Ising model on the pyrochlore lattice, with J₁, J₂, J₃′, J₄, J₅ and h

The infinite pyrochlore lattice has sites (0,0,0), (1,1,0), (1,0,1), (0,1,1), repeated with periods (2,2,0), (2,0,2) and (0,2,2), with metric R² = x² + y² + z². Each site has a spin σ = ±1, and H = Σ J σᵢσⱼ − Σ h σᵢ, counting each pair once, with couplings labelled by symmetry class.

class | R² | example | pairs per site
1 | 2 | (0,0,0) to (1,1,0) | 3
2 | 6 | (0,0,0) to (2,−1,1) | 6
3′ | 8 | (0,0,0) to (2,2,0), a site at its midpoint | 3
4 | 10 | (0,0,0) to (−3,1,0) | 6
5 | 14 | (0,0,0) to (3,2,1) | 12

Bound the ground-state energy per site, E₀, for (J₁, J₂, J₃′, J₄, J₅, h) = (4, −1, −1, 1, 1, 30), (−12, 7, 6, −2, 3, 31), (3, 2, 3, −3, 2, 58), (4, 4, 2, −4, −1, 11) and (5, −2, −1, −3, 3, 53).

With spatial averages M = ⟨σ⟩ and C = ⟨σᵢσⱼ⟩, the energy per site is E = 3J₁C₁ + 6J₂C₂ + 3J₃′C₃′ + 6J₄C₄ + 12J₅C₅ − hM. An inequality that holds in every state of a small cluster can be averaged over all the cluster's symmetry images. That makes it a linear constraint on these moments in any configuration, periodic or not. Below, a, b, c, … are the values on a cluster's sites, in order, and brackets give the classes of their pairs. Each step adds a constraint that the last optimum violates, and minimizes E again. The steps were picked from a wider search, with the final certificate known.

For (4, −1, −1, 1, 1, 30), E = −30M + 12C₁ − 6C₂ − 3C₃′ + 6C₄ + 12C₅. Term by term, E ≥ −69 at the moments (M, C₁, C₂, C₃′, C₄, C₅) = (1, −1, 1, 1, −1, −1).
On the pair a (0,0,0), b (3,2,1) [in class 5], L₁ = ⟨(1−a)(1−b)⟩ = 1 − 2M + C₅ ≥ 0. It was −2 at the last optimum; now linear programming gives E ≥ −45 at (1, −1, 1, 1, −1, 1).
On (0,0,0), (−3,1,0) [in class 4], L₂ = ⟨(1−a)(1−b)⟩ = 1 − 2M + C₄ ≥ 0. It was −2; now E ≥ −39 at (0, −1, 1, 1, −1, −1).
On the triangle a (3,0,−1), b (0,0,0), c (2,2,0) [ac in class 2; bc in 3′; ab in 4], ⟨(a+b−c)²⟩ = 3 − 2C₂ − 2C₃′ + 2C₄ ≥ 1, as the sum is odd, so L₃ = 1 − C₂ − C₃′ + C₄ ≥ 0. It was −2; now E ≥ −33 at (1, −1, 1, 1, 1, 1).
On (0,0,0), (1,1,0) [in class 1], L₄ = ⟨(1−a)(1−b)⟩ = 1 − 2M + C₁ ≥ 0. It was −2, but (0, −1, 1, −1, −1, −1) still reaches −33.
On (3,1,−2), (0,0,0), (2,3,1) [all pairs in class 5], (a+b+c)² ≥ 1 gives L₅ = 1 + 3C₅ ≥ 0. It was −2; now E ≥ −25 at (1/3, −1/3, 1, −1/3, −1/3, −1/3).
On (0,0,0), (1,1,0), (2,−1,1) [ab in 1; ac, bc in 2], (a+b−c)² ≥ 1 gives L₆ = 1 + C₁ − 2C₂ ≥ 0. It was −4/3; now E ≥ −23 at (1/3, −1/3, 1/3, 1/3, −1/3, −1/3).
On the regular tetrahedron a (0,0,0), b (1,1,0), c (1,0,1), d (0,1,1) [all pairs in class 1], ⟨(a+b+c+d−1)²⟩ = 5 − 8M + 12C₁ ≥ 1, so L₇ = 1 − 2M + 3C₁ ≥ 0. It was −2/3; now E ≥ −62/3 at (1/3, −1/9, 4/9, 2/9, −1/3, −1/3).
On the tetrahedron a (3,1,−2), b (0,0,0), c (2,2,0), d (1,0,1) [bd in 1; ac, cd in 2; bc in 3′; ab, ad in 5], ⟨(a+b−c+d−1)²⟩ = 5 − 4M + 2C₁ − 4C₂ − 2C₃′ + 4C₅ ≥ 1, so L₈ = 2 − 2M + C₁ − 2C₂ − C₃′ + 2C₅ ≥ 0. It was −5/9; now E ≥ −19 at (1/3, −1/9, 4/9, −1/3, −1/3, −1/3).
On the tetrahedron a (0,0,0), b (−3,1,0), c (−3,0,1), d (0,1,1) [ad, bc in 1; ab, ac, bd, cd in 4], ⟨(a+b+c+d−1)²⟩ = 5 − 8M + 4C₁ + 8C₄ ≥ 1, so L₉ = 1 − 2M + C₁ + 2C₄ ≥ 0. It was −4/9; now E ≥ −18 at (1/2, 0, 1/2, 0, 0, 0).
The certificate is E + 18 = 6L₁ + (3/2)L₂ + (9/4)L₇ + 3L₈ + (9/4)L₉, in which no term is negative. From above, a search of periodic cells suggests σ = −1 only where x − y − z ≡ 2 mod 4 (4-site cell). Per cell 6 of 12, 12 of 24, 0 of 12, 12 of 24 and 24 of 48 pairs are antiparallel, and the moments are (1/2, 0, 0, 1, 0, 0), so E₀ = −18.
Relative to the ordering energy (a uniformly random configuration’s energy minus this one’s), 18, the gap went 283%, 150%, 117%, 83%, 83%, 39%, 28%, 15%, 5.6%, 0, and dropping one constraint reopens it to 11% (L₁), 5.6% (L₇), 11% (L₈) or 5.6% (L₉). Dropping just L₂ costs nothing.

For (−12, 7, 6, −2, 3, 31), E = −31M − 36C₁ + 42C₂ + 18C₃′ − 12C₄ + 36C₅. With L₁ to L₉, E ≥ −391/3 at (1/3, 1, −1, −1, 1, −1/3).
On (0,0,0), (1,1,0), (2,2,0) [ab, bc in 1; ac in 3′], (a−b+c)² ≥ 1 gives L₁₀ = 1 − 2C₁ + C₃′ ≥ 0. It was −2; now E ≥ −283/3 at (1/3, 1, −1, 1, 1, −1/3).
On (2,2,0), (1,0,1), (3,1,2) [all pairs in class 2], (a+b+c)² ≥ 1 gives L₁₁ = 1 + 3C₂ ≥ 0. It was −2; now E ≥ −199/3 at (1/3, 1, −1/3, 1, 1, −1/3).
On (3,−1,0), (0,0,0), (0,1,1) [bc in 1; ab in 4; ac in 5], (a−b+c)² ≥ 1 gives L₁₂ = 1 − C₁ − C₄ + C₅ ≥ 0. It was −4/3; now E ≥ −187/3 at (1/3, 0, −1/3, −1, 2/3, −1/3).
On (0,0,0), (2,2,0) [in class 3′], L₁₃ = ⟨(1−a)(1−b)⟩ = 1 − 2M + C₃′ ≥ 0. It was −2/3; now E ≥ −175/3 at (1/3, 1/3, −1/3, −1/3, 1/3, −1/3).
On the rectangle a (0,0,0), b (2,2,0), c (1,−1,2), d (3,1,2) [ac, bd in 2; ab, cd in 3′; ad, bc in 5], ⟨(a+b+c+d−1)²⟩ = 5 − 8M + 4C₂ + 4C₃′ + 4C₅ ≥ 1, so L₁₄ = 1 − 2M + C₂ + C₃′ + C₅ ≥ 0. It was −2/3; now E ≥ −163/3 at (1/3, 2/3, −1/3, 1/3, 0, −1/3).
On (−1,−1,0), (0,0,0), (1,0,1) [ab, bc in 1; ac in 2], (a−b+c)² ≥ 1 gives L₁₅ = 1 − 2C₁ + C₂ ≥ 0. It was −2/3; now E ≥ −48 at (0, 1/3, −1/3, −1/3, 1/3, −1/3).
The certificate is E + 48 = (17/6)L₅ + (5/2)L₁₀ + (17/3)L₁₁ + 12L₁₂ + (31/2)L₁₄ + (19/2)L₁₅. Take σ = −1 only where y ≡ 0, 1 mod 4 (8-site cell). Per cell 8 of 24, 32 of 48, 16 of 24, 16 of 48 and 64 of 96 pairs are antiparallel, which matches the optimum, so E₀ = −48.
Relative to the ordering energy, 48, the gap went 172%, 97%, 38%, 30%, 22%, 13%, 0, and dropping one constraint reopens it to 12% (L₅), 3.5% (L₁₀), 24% (L₁₁), 17% (L₁₂), 22% (L₁₄) or 13% (L₁₅). For general couplings the multipliers are (12J₄ + 24J₅ − h)/6 on L₅, (6J₃′ − h)/2 on L₁₀, (3J₁ + 12J₂ + 6J₃′ − 6J₄ − 2h)/6 on L₁₁, −6J₄ on L₁₂, h/2 on L₁₄ and (6J₄ + h − 3J₁ − 6J₃′)/2 on L₁₅. Varying h alone, the proof holds for 12 ≤ h ≤ 36.

For (3, 2, 3, −3, 2, 58), E = −58M + 9C₁ + 12C₂ + 9C₃′ − 18C₄ + 24C₅. With L₁ to L₁₅, E ≥ −48 at (1/2, 0, −1/3, 1/3, 1, 0).
On (0,0,0), (2,−1,1) [in class 2], L₁₆ = ⟨(1−a)(1−b)⟩ = 1 − 2M + C₂ ≥ 0. It was −1/3; now E ≥ −47 at (1/2, 0, 0, 0, 1, 0).
On (0,0,0), (−1,3,0), (−3,0,1) [ab, ac in 4; bc in 5], (b+c−a)² ≥ 1 gives L₁₇ = 1 − 2C₄ + C₅ ≥ 0. It was −1; now E ≥ −38 at (1/2, 0, 0, 0, 1/2, 0).
On the tetrahedron a (4,0,0), b (1,1,0), c (3,3,0), d (1,0,1) [bd in 1; bc in 3′; ab, ac, ad in 4; cd in 5], ⟨(b+c+d−a−1)²⟩ = 5 − 4M + 2C₁ + 2C₃′ − 6C₄ + 2C₅ ≥ 1, so L₁₈ = 2 − 2M + C₁ + C₃′ − 3C₄ + C₅ ≥ 0. It was −1/2; now E ≥ −470/13 at (5/13, −1/13, −3/13, 3/13, 5/13, −3/13).
On a (1,2,−1), b (0,0,0), c (1,1,0), d (3,2,1), e (2,0,2) [ac, bc in 1; ab, cd, ce, de in 2; ad, be in 3′; ae, bd in 5], ⟨(a+b+c+d+e−2)²⟩ = 9 − 20M + 4C₁ + 8C₂ + 4C₃′ + 4C₅ ≥ 1, so L₁₉ = 2 − 5M + C₁ + 2C₂ + C₃′ + C₅ ≥ 0. It was −6/13; now E ≥ −67/2 at (1/2, 0, 0, 1/2, 1/2, 0).
The certificate is E + 67/2 = (87/8)L₁ + (1/2)L₁₆ + (33/8)L₁₇ + (13/4)L₁₈ + (23/4)L₁₉. Take σ = −1 only at (0,0,0), (1,1,0), (1,0,1), (0,1,1), with periods (4,0,0), (0,4,0), (0,0,4) (16-site cell). Per cell 12 of 48, 48 of 96, 24 of 48, 24 of 96 and 96 of 192 pairs are antiparallel, and the moments are (1/2, 1/2, 0, 0, 1/2, 0), so E₀ = −67/2.
Relative to the ordering energy, 67/2, the gap went 43%, 40%, 13%, 7.9%, 0, and dropping one constraint reopens it to 13% (L₁), 0.75% (L₁₆), 5.5% (L₁₇), 4.5% (L₁₈) or 7.9% (L₁₉). The simpler choice of σ = −1 only where z ≡ 0 mod 3 (12-site cell) has moments (1/3, 1/9, −1/3, 1/9, 5/9, 1/9), so the certificate's nonzero term is L₁ = 4/9, and it lies (87/8)·(4/9) = 29/6 above the lower bound.

For (4, 4, 2, −4, −1, 11), E = −11M + 12C₁ + 24C₂ + 6C₃′ − 24C₄ − 12C₅. With L₁ to L₁₉, E ≥ −51 at (−1, −1, −1/3, −1, 1, 1).
On (1,2,−1), (3,−1,0), (0,0,0) [ac in 2; bc in 4; ab in 5], (a−b+c)² ≥ 1 gives L₂₀ = 1 + C₂ − C₄ − C₅ ≥ 0. It was −4/3; now E ≥ −92/3 at (−2/3, −7/9, −1/3, −1, 5/9, 1/9).
On (3,−1,0), (0,0,0), (2,2,0) [bc in 3′; ab, ac in 4], (b+c−a)² ≥ 1 gives L₂₁ = 1 + C₃′ − 2C₄ ≥ 0. It was −10/9; now E ≥ −134/5 at (4/15, −7/45, −1/3, −1/45, 22/45, 8/45).
On (0,0,0), (−3,1,0), (0,1,1) [ac in 1; ab, bc in 4], (a−b+c)² ≥ 1 gives L₂₂ = 1 + C₁ − 2C₄ ≥ 0. It was −2/15; now E ≥ −107/4 at (1/4, −1/6, −1/3, −1/6, 5/12, 1/4).
On a (2,1,−1), b (0,0,0), c (2,2,0), d (−1,3,0), e (1,0,1), add these lines, whose means follow the arrows:
  ac + be → 2C₁
  ab + ae + ce → 3C₂
  bc → C₃′
  −(bd + cd) → −2C₄
  −(ad + de) → −2C₅
Over 2⁵ states the least sum is −2, so L₂₃ = 2 + 2C₁ + 3C₂ + C₃′ − 2C₄ − 2C₅ ≥ 0. It was −5/6; now E ≥ −73/3 at (1/3, 1/9, −1/3, 1/9, 5/9, 1/9).
The certificate is E + 73/3 = (11/2)L₁₆ + (5/3)L₁₇ + 4L₂₀ + (7/6)L₂₁ + (7/3)L₂₂ + (29/6)L₂₃. Take σ = −1 only where z ≡ 0 mod 3 (12-site cell). Per cell 16 of 36, 48 of 72, 16 of 36, 16 of 72 and 64 of 144 pairs are antiparallel, which matches the optimum, so E₀ = −73/3.
Relative to the ordering energy, 73/3, the gap went 110%, 26%, 10%, 9.9%, 0, and dropping one constraint reopens it to 8.9% (L₂₀), 1.2% (L₂₂) or 9.9% (L₂₃). Dropping just L₁₆, L₁₇ or L₂₁ costs nothing. As C₄ = 5/9 − (1/9)L₁₇ − (1/3)L₂₀ − (1/9)L₂₁ − (2/9)L₂₂ + (1/9)L₂₃, any configuration within ε of E₀ has 5/9 − (2/21)ε ≤ C₄ ≤ 5/9 + (2/87)ε.

For (5, −2, −1, −3, 3, 53), E = −53M + 15C₁ − 12C₂ − 3C₃′ − 18C₄ + 36C₅. With L₁ to L₂₃, E ≥ −121/3 at (1/3, −1/9, 2/9, 1/9, 1/3, −1/3).
On the tetrahedron a (1,2,−1), b (−1,−1,0), c (0,1,1), d (2,0,2) [ac, bc, cd in 2; ab, ad, bd in 5], ⟨(a+b−c+d−1)²⟩ = 5 − 4M − 6C₂ + 6C₅ ≥ 1, so L₂₄ = 2 − 2M − 3C₂ + 3C₅ ≥ 0. It was −1/3; now E ≥ −281/7 at (3/7, −1/21, 5/21, 1/3, 3/7, −1/7).
On a (2,1,−1), b (3,3,0), c (1,0,1), d (0,1,1), e (2,0,2), f (1,3,2), add:
  a + f − (b + c + d + e) → −2M
  cd + ce → 2C₁
  de − (ab + ac + df) → −2C₂
  −(ad + bf) → −2C₃′
  −(ae + cf + ef) → −3C₄
  af + bc + bd + be → 4C₅
Over 2⁶ states the least sum is −3, so L₂₅ = 3 − 2M + 2C₁ − 2C₂ − 2C₃′ − 3C₄ + 4C₅ ≥ 0. It was −20/21; now E ≥ −75/2 at (1/2, 0, 1/3, 1/9, 10/27, 0).
On a (0,−1,−1), b (−1,0,−1), c (0,0,0), d (1,1,0), e (2,2,0), f (1,0,1), g (0,1,1), add:
  −4(a + b + c + d + e + f + g) → −28M
  ab + ac + bc + cd + cf + cg + de + df + dg + fg → 10C₁
  ad + af + bd + bg + ef + eg → 6C₂
  ag + bf + ce → 3C₃′
  ae + be → 2C₅
Over 2⁷ states the least sum is −11, so L₂₆ = 11 − 28M + 10C₁ + 6C₂ + 3C₃′ + 2C₅ ≥ 0. It was −2/3; now E ≥ −260/7 at (4/7, 1/7, 3/7, 5/21, 29/63, 1/7).
On a (2,0,−2), b (3,0,−1), c (3,−1,0), d (0,0,0), e (2,2,0), f (2,−1,1), g (0,1,1), k (3,2,1), add:
  −(a + b + d + g) → −4M
  2(cf + ek) + bc → 5C₁
  bf − (ac + be + df + eg) → −3C₂
  ae + de + fg → 3C₃′
  −(af + cd + gk) − 2(ce + ck + ef + fk) → −11C₄
  ak + bg + cg + dk → 4C₅
  ad − bk → 0, in a further class 3, with R² = 8
Over 2⁸ states the least sum is −6, so L₂₇ = 6 − 4M + 5C₁ − 3C₂ + 3C₃′ − 11C₄ + 4C₅ ≥ 0. It was −40/63; now E ≥ −110/3 at (38/69, 7/69, 83/207, 55/207, 9/23, 7/69).
The certificate is E + 110/3 = (161/12)L₁ + (7/12)L₄ + (23/12)L₂₄ + (13/4)L₂₅ + (5/12)L₂₆ + (3/4)L₂₇. Take σ = +1 everywhere. Per cell 0 of 12, 0 of 24, 0 of 12, 0 of 24 and 0 of 48 pairs are antiparallel, and the moments are (1, 1, 1, 1, 1, 1), so −110/3 ≤ E₀ ≤ −35. The gap, (5/12)·4 = 5/3, comes from L₂₆ = 4. The search did not close it.
Relative to the ordering energy, 35, the gap went 15%, 15%, 7.1%, 6.1%, 4.8%, and dropping one constraint widens it to 14% (L₁), 5.0% (L₄), 6.4% (L₂₄), 13% (L₂₅), 5.3% (L₂₆) or 6.1% (L₂₇).

The searches whose results were kept took 3 s.